Bose–Hubbard model on the honeycomb lattice at filling 1/3

Each site of the infinite honeycomb lattice holds any number of bosons, n = b†b. A site has 3 neighbours.
H = −Σ_⟨ij⟩ K_ij + Σ u_i, with K_ij = b_i†b_j + h.c. and u = (3/2)n(n − 1).
Bound e, the lowest energy per site at mean density ⟨n⟩ = 1/3.

Bounds and percentage ranges are rounded outwards (lower ends down, upper ends up). Gaps and other percentages come from the printed numbers.

Anderson's bound writes H as a sum of overlapping cluster Hamiltonians h, each at least its lowest level. A chemical potential handles the density: replacing u by v = u + 3n shifts e by 1. Each h conserves N = Σ n, so small N can be diagonalized (levels at or near the minimum are rounded down, to certified floors). For the tail of large N, h is bounded by a sum of one-site floors, since ±K_ij ≤ n_i + n_j.
A bond has h = −K₁₂ + (1/3)(v₁ + v₂). On |1, 1⟩, |2, 0⟩ (symmetrized) it is [2, −2; −2, 3]. For N = 0…2 the lowest levels are 0, −0.0001, 0.438. For whole n the floor is 0.5n² − 0.5n ≥ 0 on each end, so h ≥ 0 for all N. So e ≥ −1 + 3/2 × (−0.0001) ≥ −1.001.

For the star of bonds around a site, let h be 0.5u + 1.29n at the centre, plus the mean of 0.5u + 1.15n − 1.5K over its 3 neighbours. For N = 0…5 the lowest levels are 0, −0.1409, −0.1402, −0.006, 0.268, 0.688. For whole n the floor is 0.75n² − 0.96n ≥ 0.3n − 0.51 on the centre and 0.25n² − (11/30)n ≥ 0.3n − 5/12 on each of 3 tips, so h ≥ 0.3N − 1.76, which is at least 0.04 from N = 6 on. The stars add up to H with u replaced by u + 2.44n, so e ≥ −61/75 − 0.1409 ≥ −0.955.

Trial states bound e from above. The best Gutzwiller product of one-site states that was found has probabilities P(0), P(1), … ≈ 0.693, 0.282, 0.024, 0.001, <0.001, … with |⟨b⟩| = 0.57. From its unrounded amplitudes, on-site energy 0.081 and hopping −0.9656 give e ≤ −0.884. Products of clusters of 2 sites, holding 1/3 of the bonds, give −0.888. Those of 4 sites, holding 1/2 of the bonds, give −0.890.

In the table, a cluster's bonds first have equal weights within a class, each with its share of its ends. Then each u, n and bond gets its own weight. The chemical potential is optimized for every entry. Sectors up to the listed N are certified one by one, on symmetric states, which hold the lowest level by Perron–Frobenius. A double star is a bond and every bond that touches it. A ball of radius 2 has the sites within two steps of one, and their bonds. Gaps from the reweighted bounds to −0.890 are relative to T = 0.964, the size of the hopping energy in the cluster product.
clusters | sites | N ≤ | states in the largest sector | e ≥ (equal) | e ≥ (reweighted) | gap | seconds
bonds | 2 | 24 | 13 | −1.001 | −1.001 | 12% | 0.05
stars | 4 | 5 | 16 | −0.955 | −0.954 | 6.6% | 0.04
double stars | 6 | 7 | 154 | −0.945 | −0.942 | 5.4% | 0.1
hexagons | 6 | 7 | 76 | −0.946 | −0.946 | 5.8% | 0.03
balls of radius 2 | 10 | 16 | 78242 | −0.929 | −0.922 | 3.3% | 21

Once averaged over the lattice's symmetries, a state has the same ⟨n⟩, ⟨u⟩ and ⟨K⟩ throughout each class, and reweighting exploits that. The optimum of the equally weighted balls of radius 2 has these uncertified averages:
part | averages | its best share of the class's u or K
α: 1 site of degree 3 | ⟨n⟩ = 0.32, ⟨u⟩ = 0.054 | 0.31
β: 3 sites of degree 3 | ⟨n⟩ = 0.34, ⟨u⟩ = 0.046 | 0.51
γ: 6 sites of degree 1 | ⟨n⟩ = 0.33, ⟨u⟩ = 0.036 | 0.18
3 bonds α–β | ⟨K⟩ = 0.62 | 0.60
6 bonds β–γ | ⟨K⟩ = 0.66 | 0.40
After reweighting, ⟨u⟩ = 0.052 on sites and ⟨K⟩ = 0.65 on bonds. Leaving the weights of n, of u or of the bonds unoptimized gives −0.926, −0.925 or −0.928. With all weights free, also making equivalent sites agree on every P(n) up to n = 4 adds nothing visible. At the reweighted optimum (−0.922) the 10-site cluster has N = 3 and 4 with weights 0.67 and 0.33, and P(n) ≈ 0.684, 0.299, 0.017, <0.001, … on a site of degree 3, against 0.691, 0.286, 0.023, <0.001, … in the cluster product. Thus −0.922 ≤ e ≤ −0.890, and the Gutzwiller bound is too high by 0.62% to 4.0% of T.

With the hopping scaled by s, using reweighted double stars:
s | e ≥ | Gutzwiller e ≤ | its largest |⟨b⟩|
1/4 | −0.221 | −0.190 | 0.53
1/2 | −0.456 | −0.411 | 0.55
3/4 | −0.697 | −0.645 | 0.56
5/4 | −1.188 | −1.127 | 0.57
3/2 | −1.435 | −1.371 | 0.57
2 | −1.931 | −1.864 | 0.57
As e is concave in s, the true hopping energy at s = 1 is at least (−1.931 + 0.89)/1 = −1.041 and at most (−0.89 + 0.221)/0.75 = −0.892.